Relaxation rate of a facilitated spin chain with a softened constraint

In equilibrium the sites of an infinite chain independently hold 0 or 1, with probabilities 1/4 and 3/4. Site i is redrawn at rate 1 if at least one of the sets {i − 1, i + 1}, {i − 2, i − 1, i + 2} and {i − 2, i + 1, i + 2} holds only 1's, and at rate 1/20 otherwise. Bound the generator's gap Δ.

All bounds are rounded outwards (lower ones down, upper ones up). The percentage width comes from the printed bounds, as does the percentage after “at least”, which is rounded down.

Minus the generator is H = Σhᵢ, where hᵢ = g(1 − average over site i), and the rate g depends on the context, which is written with a dot for that site. Comparison with independent sites gives Δ ≥ 1/20.

On 2 free sites (in parentheses) between fixed ones, the nonzero blocks of H are
00(00,01,10,11)00 (and 3 more with this spectrum): [[6,−3,−3,0], [−1,4,0,−3], [−1,0,4,−3], [0,−1,−1,2]]/80, eigenvalues 0, 1/20 (×2), 1/10
00(00,01,10,11)10 (and 3 more with this spectrum): [[6,−3,−3,0], [−1,4,0,−3], [−1,0,61,−60], [0,−1,−20,21]]/80, characteristic polynomial x(20x − 1)(1600x² − 1760x + 141), eigenvalues 0, 1/20, (22 − 7√7)/40, (22 + 7√7)/40
01(00,01,10,11)01 (and 4 more with this spectrum): [[6,−3,−3,0], [−1,61,0,−60], [−1,0,61,−60], [0,−20,−20,40]]/80, characteristic polynomial x(80x − 61)(80x² − 107x + 8), eigenvalues 0, 0.0795, 61/80, 1.26
01(00,01,10,11)11 (and 1 more with this spectrum): [[63,−60,−3,0], [−20,80,0,−60], [−1,0,61,−60], [0,−20,−20,40]]/80, characteristic polynomial x(x − 1)(80x² − 164x + 65), eigenvalues 0, (41 − √381)/40, 1, (41 + √381)/40
11(00,01,10,11)11: [[6,−3,−3,0], [−1,4,0,−3], [−1,0,4,−3], [0,−1,−1,2]]/4, eigenvalues 0, 1 (×2), 2

On 3 free sites, the slowest blocks of H are
00(000,001,010,011,100,101,110,111)00: [[9,−3,−3,0,−3,0,0,0], [−1,7,0,−3,0,−3,0,0], [−1,0,7,−3,0,0,−3,0], [0,−1,−1,5,0,0,0,−3], [−1,0,0,0,7,−3,−3,0], [0,−1,0,0,−1,62,0,−60], [0,0,−1,0,−1,0,5,−3], [0,0,0,−1,0,−20,−1,22]]/80, characteristic polynomial x(20x − 1)²(10x − 1)²(64000x³ − 80000x² + 15440x − 751), eigenvalues 0, 1/20 (×2), 0.0787, 1/10 (×2), 0.145, …
00(000,001,010,011,100,101,110,111)01 (and 1 more with this spectrum): [[9,−3,−3,0,−3,0,0,0], [−1,7,0,−3,0,−3,0,0], [−1,0,7,−3,0,0,−3,0], [0,−1,−1,5,0,0,0,−3], [−1,0,0,0,7,−3,−3,0], [0,−1,0,0,−1,62,0,−60], [0,0,−1,0,−1,0,62,−60], [0,0,0,−1,0,−20,−20,41]]/80, eigenvalues 0, 1/20, 0.0735, 0.0868, 1/10, …

A short certificate, checked exactly, is M = 0.5{h₁,h₂} + 0.5{h₂,h₃} + {h₁,h₃} + ΣᵢΣ_P aᵢ(P) g(P) Pᵢ ≥ 0, where h = Σg(P) P, with one projector P for each context:
context | g | a₁, a₂, a₃ | g − Σa
00·00 | 1/20 | 0.02, −0.05, 0.02 | 0.06
00·01 | 1/20 | 0, −0.02, 0.01 | 0.06
00·10 | 1/20 | 0, 0, −0.01 | 0.06
00·11 | 1/20 | 0.02, 0, −0.03 | 0.06
01·00 | 1/20 | −0.02, 0.02, −0.01 | 0.06
01·01 | 1/20 | −0.05, 0.05, −0.01 | 0.06
01·10 | 1 | 0.38, 0.18, 0.38 | 0.06
01·11 | 1 | 0.3, 0.3, 0.34 | 0.06
10·00 | 1/20 | 0.02, −0.02, −0.01 | 0.06
10·01 | 1/20 | 0, −0.01, 0 | 0.06
10·10 | 1/20 | 0, 0.05, −0.06 | 0.06
10·11 | 1 | 0.55, 0.15, 0.24 | 0.06
11·00 | 1/20 | −0.03, 0, 0.02 | 0.06
11·01 | 1 | 0.23, 0.15, 0.56 | 0.06
11·10 | 1 | 0.35, 0.3, 0.29 | 0.06
11·11 | 1 | 0.4, 0.15, 0.39 | 0.06
The anticommutators have total weight 1 at each distance up to 2, as in H², and farther terms commute and have products ≥ 0. So the translates of M add up to at most H² − 0.06H, and Δ ≥ 0.06.

Upper bounds. A test function Σₓe^(ikx)uₓ gives Δ ≤ f/S, its Dirichlet form over its variance, per site. Below, [w] is 1 where the string w occurs and 0 elsewhere. For u = [000] at k = 0, f sums probability × rate × |change|² over one direction of each move that contributes: 00(1→0)00 3/1024 × 1/80 × 9; 00(1→0)01 9/1024 × 1/80 × 4; 00(1→0)1 9/256 × 1/80 × 1; 10(1→0)00 9/1024 × 1/80 × 4; 10(1→0)01 27/1024 × 1/80 × 1; 1(1→0)00 9/256 × 1/80 × 1. S is the Fourier sum of the covariances at all distances, and both come from unrounded values. The best few distinct bounds from each length of string, with k the best multiple of π/2 or π/3 for each u:
u | mean | covariance at distance 0, 1, … | k | S | f | Δ ≤
[0] | 1/4 | 3/16 | 0 | 3/16 | 0.1471 | 0.785
[00] | 1/16 | 15/256, 3/256 | 0 | 21/256 | 0.0434 | 0.530
[01] | 3/16 | 39/256, −9/256 | π | 57/256 | 771/4096 | 257/304
[000] | 1/64 | 63/4096, 15/4096, 3/4096 | 0 | 99/4096 | 99/40960 | 1/10
[101] | 9/64 | 495/4096, −81/4096, 27/4096 | π | 711/4096 | 603/4096 | 67/79
[0001] | 3/256 | 759/65536, −9/65536, −9/65536, −9/65536 | 0 | 705/65536 | 0.00118 | 0.110
[10001] | 9/1024 | 0.00871, −0.0000772, −0.0000772, −0.0000772, … | π | 0.00892 | 0.00121 | 0.136
[100001] | 9/4096 | 0.00219, −4.83×10⁻⁶, −4.83×10⁻⁶, −4.83×10⁻⁶, … | π/3 | 0.00221 | 0.000385 | 0.175
Optimizing u on 2, 3, 7, 9 sites (2, 4, 64, 256 parameters, 0.6 s) gives Δ ≤ 0.520, 0.0987, 0.09756, 0.09756 at k = 0.

Lower bounds. Let εₘ be the least nonzero level of m consecutive terms with the worst fixed boundary. Terms more than 2 apart commute, so their products are ≥ 0, and ‖h‖ ≤ 1. Squaring the block and adding its translates, as Knabe did, then gives Δ ≥ (mεₘ − 2²)/(m − 2), which no length below makes positive. More flexibly, a semidefinite program makes Σᵢⱼhᵢhⱼ/(m − |i − j|) − γΣhᵢ/m + Y⊗1 − 1⊗Y ≥ 0 on the block, where Y acts on the excited states of m − 1 terms, within each class of strings that they connect. Over all translates Y cancels and only distant products are missing, so H² ≥ γH and Δ ≥ γ.
m | largest matrix | εₘ ≥ | that boundary | unknowns in Y | γ | seconds
3 | 8 | 1/20 | 00…00 | 96 | 0.0850 | 0.07
4 | 16 | 1/20 | 00…00 | 448 | 0.0965 | 0.2
5 | 32 | 1/20 | 00…00 | 1920 | 0.09724 | 2
6 | 64 | 1/20 | 00…00 | – | not run | 0.06
7 | 128 | 0.049999 | 00…00 | – | not run | 0.1
8 | 256 | 0.049999 | 00…00 | – | not run | 0.6

What mattered at m = 5. Each version of that inequality is limited by a worst block state (uncertified), whose products at distance 0, 1, … add up to about the best γ, in units of its energy. With Y = 0 it has 50, ≈0, ≈0, ≈0, 50% of its energy on successive terms (averaged over degenerate states), whereas Y forces equal shares.
version | % of its energy in the leading contexts | products by distance | γ
Y = 0 | 00·11: 28.1, 11·00: 28.1, 00·01: 9.4, 10·00: 9.4, the rest: 25.0 | 0.0500, ≈0, ≈0, ≈0, ≈0 | 0.0499
no products beyond distance 2 | 10·01: 15.0, 00·01: 14.5, 10·00: 14.5, 00·11: 12.2, the rest: 43.8 | 0.0890, 0.0080, −0.0057 | 0.0912
full | 10·01: 18, 00·01: 15, 10·00: 15, 00·11: 15, the rest: 37 | 0.0686, 0.0227, 0.0037, 0.0021, 0.0002 | 0.09724

So 0.09724 ≤ Δ ≤ 0.09756, a width of 0.33% of the upper bound. The level ε₈ ≤ 0.050001, with 50, ≈0, ≈0, ≈0, ≈0, ≈0, ≈0, 50% of its energy on successive terms (averaged over its degenerate states), lies at least 48% below Δ: the ends put it inside the bulk gap.